Thermal correlation of the spin-½ XY antiferromagnet in a field on the hyperoctagon lattice at T = 8

The infinite hyperoctagon lattice has sites A, B, C and D in each cell (x,y,z). The bonds are A–B, A–C(1,0,0), A–D(0,0,−1), B–C, B–D, C–D(0,1,0) and their translates, where a bare letter means cell 0. Each site has Pauli matrices X, Y, Z, and H is the sum of XᵢXⱼ + YᵢYⱼ over bonds and −3 Zᵢ over sites. Bound ⟨X₁X₂⟩, where spin 1 is on A and spin 2 is on B, in any equilibrium state at temperature T = 8 that has all of H's symmetries.

Bounds are rounded outwards (lower ones down, upper ones up), unless marked "about". Gaps come from the printed numbers.

In equilibrium no local operator a can lower the free energy, which gives the energy–entropy balance ⟨a†[H,a]⟩/T ≥ ⟨a†a⟩ ln(⟨a†a⟩/⟨aa†⟩). The right side is convex, and so at least its tangent (1 + t)⟨a†a⟩ − c⟨aa†⟩ whenever c ≥ eᵗ.

Number the nearby sites 3 = C(1,0,0), 4 = D(0,0,−1), 5 = C, 6 = D. Then [H, X₁] = −2iZ₁Y₂ − 2iZ₁Y₃ − 2iZ₁Y₄ − 6iY₁ and [H, Z₁] = −2iY₁X₂ + 2iX₁Y₂ − 2iY₁X₃ + 2iX₁Y₃ − 2iY₁X₄ + 2iX₁Y₄, and so on. Symmetry, with complex conjugation, reduces the averages needed below to m₁ = ⟨X₁X₂⟩, m₂ = ⟨Z₁Z₂⟩ and m₃ = ⟨X₂X₃⟩. Each inequality is scaled to whole numbers.

For a lower bound:
a = X₁X₂ + Y₁Y₂ − Z₁Z₂ has ⟨a†a⟩ = 3 + 4m₁ − 2m₂, ⟨aa†⟩ = 3 + 4m₁ − 2m₂ and ⟨a†[H,a]⟩ = −32m₁ − 32m₃, and with t = 0, c = 1 gives −m₁ − m₃ ≥ 0.
a = X₂ − X₁Z₂ − iY₁ + iZ₁Y₂ has ⟨a†a⟩ = 4 − 4m₂, ⟨aa†⟩ = 4 + 4m₂ and ⟨a†[H,a]⟩ = 0, and with t = 0, c = 1 gives m₂ ≥ 0.
a = Z₂ − iX₁Y₂ + iY₁X₂ − Z₁ has ⟨a†a⟩ = 4 − 8m₁ − 4m₂, ⟨aa†⟩ = 4 + 8m₁ − 4m₂ and ⟨a†[H,a]⟩ = 16 − 64m₁ − 16m₂ + 32m₃, and with t = 1, c = 11/4 gives 5 + 30m₁ − 5m₂ + 4m₃ ≥ 0.
Added with weights 4, 5, 1, these make 5 + 26m₁ ≥ 0. So m₁ ≥ −5/26, about −0.192.

For an upper bound:
a = Z₂ has ⟨a†a⟩ = 1, ⟨aa†⟩ = 1 and ⟨a†[H,a]⟩ = −12m₁, and with t = 0, c = 1 gives −m₁ ≥ 0.
So m₁ ≤ 0.

Imposing this for every a on k connected sites, at 12 equally spaced t up to ±1.1, with stationarity and positive density matrices on k + 1 sites, is a semidefinite program. Gaps are relative to the size of the last interval's midpoint, −0.114.
k | shapes of k sites | unknown averages | m₁ ≥ | m₁ ≤ | gap | time
1 | 1 | 3 | −1.000 | 0.002 | 879% | 0.08 s
2 | 1 | 8 | −0.180 | −0.069 | 97% | 0.1 s
3 | 1 | 45 | −0.145 | −0.083 | 54% | 0.8 s

At k = 3, the range is [−0.635, 0.635] without the balance inequalities, [−0.334, −0.076] with only the negative t, [−0.149, −0.068] with only the positive t, and [−0.149, −0.081] with four t up to ±0.9. Leaving out stationarity changes neither end by as much as 0.001. At other temperatures, with the t spaced to suit, it is [−0.034, −0.029] at T = 32, [−0.069, −0.053] at T = 16, [−0.266, −0.097] at T = 4 and [−0.364, −0.067] at T = 2.